Proving Temple's hypothesis for ¹A₁, ³B₂ and ¹B₂ in LiHe₂⁵⁺ (isosceles triangle with apex angle 150°, R = 1 bohr)

Two electrons move in the continuum around fixed nuclei: He(1) and He(2) are each a distance R from Li, at an angle of 150°, where R = 1. In atomic units Ĥ = h₁ + h₂ + 1/r₁₂, with h = −∇²/2 − 2/r_He(1) − 3/r_Li − 2/r_He(2). Energies omit the nuclear repulsion, 2·6/1 + 4/1.9319 ≈ 14.071. The point group is C2v, with He(1) at (0, 0.97, −0.11), Li at (0, 0, 0.15) and He(2) at (0, −0.97, −0.11). In each of the sectors ¹A₁ (totally symmetric), ³B₂ (transforming like y) and ¹B₂, the levels are E₀ ≤ E₁ ≤ …, with each multiplet counted once. How much repulsion must a bound on E₁ keep for Temple's inequality to bound E₀?

Bounds are rounded outwards (lower ones and ρ down, upper ones up). Gaps and widths come from the printed numbers, and the gaps are rounded up.

For a normalized ψ of K symmetrized correlated Gaussians, λ = ⟨Ĥ⟩ is an upper bound and r = (Ĥ − λ)ψ is the residual. If λ < ρ ≤ E₁, then (Ĥ − E₀)(Ĥ − ρ) ≥ 0, which gives Temple's E₀ ≥ λ − ‖r‖²/(ρ − λ). Even with half its kinetic energy, h is certified to stay above −13.7. So with T the electrons' kinetic energy and any s > 0, Ĥ + c ≥ (T + s)/2 for c = 27.4 + s/2. Dividing the product by Ĥ + c discounts the residual's short wavelengths, and gives the weighted bound E₀ ≥ λ − μ(ρ + c)/(ρ − λ) for a certified μ ≥ 2⟨r|(T + s)⁻¹|r⟩. Both norms are rounded up far enough to cover the rounding of λ.

The states of h below −1.16 are counted by the eigenvalues above 1 of its Birman–Schwinger kernel. Expanding that in 1950 Sturmians, with a bound on the rest, shows that eigenvalue number 31 is at most 0.978, so there are only 30: 13×a₁ + 7×b₂ + 7×b₁ + 3×a₂. Gaussian orbitals |i⟩ approximate those, and 3×b₂ + 6×a₁ + 3×b₁ + a₂ more, marked °, allow for correlation. Bounds on their residuals prove h ≥ Σ eᵢ|i⟩⟨i| − 1.16(1 − P), where P projects on all 43. These are the main ones used below, with their radius about the centre of charge, their mean inverse distance from each kind of centre (which shows where they sit) and their e:

orbital | √⟨r²⟩ | ⟨1/r_He(1)⟩ | ⟨1/r_Li⟩ | e
1a₁ | 0.593 | 1.06 | 2.94 | −8.577
1b₂ | 1.08 | 1.47 | 1.09 | −5.755
2a₁ | 1.18 | 1.33 | 1.38 | −4.819
3a₁ | 1.3 | 0.82 | 1.06 | −3.860
2b₂ | 1.7 | 0.73 | 0.73 | −2.697
3b₂ | 2.2 | 0.63 | 0.61 | −2.460
6a₁ | 2.4 | 0.54 | 0.64 | −2.187
6b₂ | 3.3 | 0.40 | 0.41 | −1.495
15a₁° | 1.7 | 1.04 | 0.93 | −0.636
9b₂° | 2.1 | 0.87 | 0.94 | −0.561
18a₁° | 2.0 | 1.00 | 2.59 | 0.030

Without repulsion a configuration has its bare energy, the sum of its e. A state with an electron outside P is only known to lie above −8.577 − 1.16 = −9.737, a ceiling on every bound from these orbitals. Bazley's projection restores part of the repulsion: by Cauchy–Schwarz, 1/r₁₂ is at least the operator that is (Q r₁₂ Q)⁻¹ on a set Q of configurations and 0 elsewhere, so that replacement lowers every level. A bound is set either by an eigenvalue of the matrix inside Q or by something left outside. Q starts from the lowest two configurations. Each later step adds the lowest one outside if that holds the bound down, and otherwise the one that gains most at that step. The first few give a certificate: with their bare energies D on a diagonal and a rounded matrix M ≥ Q r₁₂ Q, completing squares in D + M⁻¹ − x leaves as many negative ones as there are eigenvalues below x. That is done with the exact M⁻¹ and shown rounded, without terms under 0.0005, and rounding M and x can leave it a little below the table's row for the same configurations. The conclusions use each table's last row, and not these short certificates. Each table also shows how far below λ the two bounds on E₀ fall with that ρ, rounded up.

¹A₁ has 19·20/2 (a₁⊗a₁) + 10·11/2 (b₂⊗b₂) + 10·11/2 (b₁⊗b₁) + 4·5/2 (a₂⊗a₂) = 310 configurations. With K = 256 (37 s), λ = −15.45931611, ‖r‖² = 0.312, s = 5, c = 29.9 and μ = 1.74×10⁻⁶.

added to Q | its bare energy | ρ set by | ρ | ρ − λ | Temple gap | weighted gap
nothing |  | 1a₁ 2a₁ | −13.396 | 2.06331611 | 0.152 | 0.00001392
(1a₁)² | −8.577 − 8.577 = −17.154 | 1a₁ 2a₁ | −13.396 | 2.06331611 | 0.152 | 0.00001392
1a₁ 2a₁ | −8.577 − 4.819 = −13.396 | Q's matrix | −12.470 | 2.98931611 | 0.105 | 0.00001015
1a₁ 6a₁ | −8.577 − 2.187 = −10.764 | Q's matrix | −12.444 | 3.01531611 | 0.104 | 0.00001008
(1b₂)² | −5.755 − 5.755 = −11.510 | 1a₁ 3a₁ | −12.437 | 3.02231611 | 0.104 | 0.00001006
1a₁ 3a₁ | −8.577 − 3.860 = −12.437 | Q's matrix | −12.421 | 3.03831611 | 0.103 | 0.00001001
1a₁ 18a₁° | −8.577 + 0.030 = −8.547 | Q's matrix | −12.404 | 3.05531611 | 0.103 | 0.00000997
all 310 |  | Q's matrix | −12.288 | 3.17131611 | 0.0984 | 0.00000967

Dropping the repulsion already gives ρ > λ. For the first three, with x = −12.445:

rows of M | rows of M⁻¹, to four decimals | diagonal of D + M⁻¹ − x
0.742  −0.229  −0.046 | 1.4426  0.2948  0.0632 | −3.2664
−0.229  1.180  −0.277 | 0.2948  0.9319  0.1160 | −0.0191
−0.046  −0.277  2.343 | 0.0632  0.1160  0.4418 | 2.1228

The quadratic form is about −3.266(v₁ − 0.090v₂ − 0.019v₃)² + 2.124(v₃ + 0.057v₂)² + 0.0005v₂². Outside Q nothing is below 1a₁ 3a₁ at −12.437, so E₁ ≥ −12.445, against the table's −12.444.

³B₂ has 19·10 (a₁⊗b₂) + 10·4 (b₁⊗a₂) = 230 configurations. With K = 256 (35 s), λ = −13.4387317, ‖r‖² = 0.232, s = 5, c = 29.9 and μ = 3.03×10⁻⁶.

added to Q | its bare energy | ρ set by | ρ | ρ − λ | Temple gap | weighted gap
nothing |  | 1a₁ 2b₂ | −11.274 | 2.1647317 | 0.108 | 0.0000261
1a₁ 1b₂ | −8.577 − 5.755 = −14.332 | 1a₁ 2b₂ | −11.274 | 2.1647317 | 0.108 | 0.0000261
1a₁ 2b₂ | −8.577 − 2.697 = −11.274 | 1a₁ 3b₂ | −11.037 | 2.4017317 | 0.0966 | 0.0000238
1a₁ 3b₂ | −8.577 − 2.460 = −11.037 | Q's matrix | −10.677 | 2.7617317 | 0.0841 | 0.0000211
1a₁ 6b₂ | −8.577 − 1.495 = −10.072 | Q's matrix | −10.663 | 2.7757317 | 0.0836 | 0.0000210
1a₁ 9b₂° | −8.577 − 0.561 = −9.138 | Q's matrix | −10.646 | 2.7927317 | 0.0831 | 0.0000209
1b₂ 15a₁° | −5.755 − 0.636 = −6.391 | Q's matrix | −10.645 | 2.7937317 | 0.0831 | 0.0000209
all 230 |  | Q's matrix | −10.626 | 2.8127317 | 0.0825 | 0.0000208

Dropping the repulsion already gives ρ > λ. For the first three, with x = −10.678:

rows of M | rows of M⁻¹, to four decimals | diagonal of D + M⁻¹ − x
1.271  −0.047  −0.213 | 0.8007  0.0215  0.0785 | −2.8533
−0.047  1.678  0.019 | 0.0215  0.5966  −0.0031 | 0.0006
−0.213  0.019  2.168 | 0.0785  −0.0031  0.4690 | 0.1100

The quadratic form is about −2.853(v₁ − 0.008v₂ − 0.028v₃)² + 0.112(v₃ − 0.022v₂)² + 0.0007v₂². Outside Q nothing is below 1b₂ 2a₁ at −10.574, so E₁ ≥ −10.678, against the table's −10.677.

¹B₂ has 19·10 (a₁⊗b₂) + 10·4 (b₁⊗a₂) = 230 configurations. With K = 256 (34 s), λ = −13.1688434, ‖r‖² = 0.265, s = 5, c = 29.9 and μ = 3.55×10⁻⁶.

added to Q | its bare energy | ρ set by | ρ | ρ − λ | Temple gap | weighted gap
nothing |  | 1a₁ 2b₂ | −11.274 | 1.8948434 | 0.140 | 0.0000349
1a₁ 1b₂ | −8.577 − 5.755 = −14.332 | 1a₁ 2b₂ | −11.274 | 1.8948434 | 0.140 | 0.0000349
1a₁ 2b₂ | −8.577 − 2.697 = −11.274 | 1a₁ 3b₂ | −11.037 | 2.1318434 | 0.125 | 0.0000315
1a₁ 3b₂ | −8.577 − 2.460 = −11.037 | Q's matrix | −10.671 | 2.4978434 | 0.107 | 0.0000274
1a₁ 6b₂ | −8.577 − 1.495 = −10.072 | Q's matrix | −10.655 | 2.5138434 | 0.106 | 0.0000272
1a₁ 9b₂° | −8.577 − 0.561 = −9.138 | Q's matrix | −10.637 | 2.5318434 | 0.105 | 0.0000271
1b₂ 3a₁ | −5.755 − 3.860 = −9.615 | Q's matrix | −10.631 | 2.5378434 | 0.105 | 0.0000270
all 230 |  | Q's matrix | −10.614 | 2.5548434 | 0.104 | 0.0000268

Dropping the repulsion already gives ρ > λ. For the first three, with x = −10.672:

rows of M | rows of M⁻¹, to four decimals | diagonal of D + M⁻¹ − x
1.032  −0.078  −0.269 | 1.0052  0.0462  0.1254 | −2.6548
−0.078  1.665  0.012 | 0.0462  0.6027  0.0024 | 0.0007
−0.269  0.012  2.151 | 0.1254  0.0024  0.4806 | 0.1156

The quadratic form is about −2.655(v₁ − 0.017v₂ − 0.047v₃)² + 0.122(v₃ + 0.038v₂)² + 0.0014v₂². Outside Q nothing is below 1b₂ 2a₁ at −10.574, so E₁ ≥ −10.672, against the table's −10.671.

Below, E₀ is enclosed by λ and the smallest gap. Separate Ritz calculations bound E₁ from above. The width of E₀'s enclosure is given relative to the ionization energy (the ion's ground energy, from a separate trial function, less this level's upper bound: −8.575 + 15.459 = 6.884 for ¹A₁, −8.575 + 13.438 = 4.863 for ³B₂, −8.575 + 13.168 = 4.593 for ¹B₂).

sector | leading configurations of E₀ → E₁ (uncertified) | E₀ | width | E₁ | E₁ − E₀
¹A₁ | (1a₁)² (97%) → 1a₁ 2a₁ (93%) | [−15.45932578, −15.45931611] | 0.00014% | [−12.288, −12.193] | [3.171, 3.267]
³B₂ | 1a₁ 1b₂ (over 99%) → 1a₁ 2b₂ (97%) | [−13.4387525, −13.4387317] | 0.00043% | [−10.626, −10.606] | [2.812, 2.833]
¹B₂ | 1a₁ 1b₂ (98%) → 1a₁ 2b₂ (94%) | [−13.1688702, −13.1688434] | 0.00058% | [−10.614, −10.590] | [2.554, 2.579]

The second Ritz value of ψ's Gaussians, −10.477 in ³B₂ and −10.434 in ¹B₂, is above E₁ and would be a false ρ. The lowest triplet is ³B₂, as the same methods give ³A₁ ≥ −12.538, ³B₁ ≥ −11.690 and ³A₂ ≥ −10.590.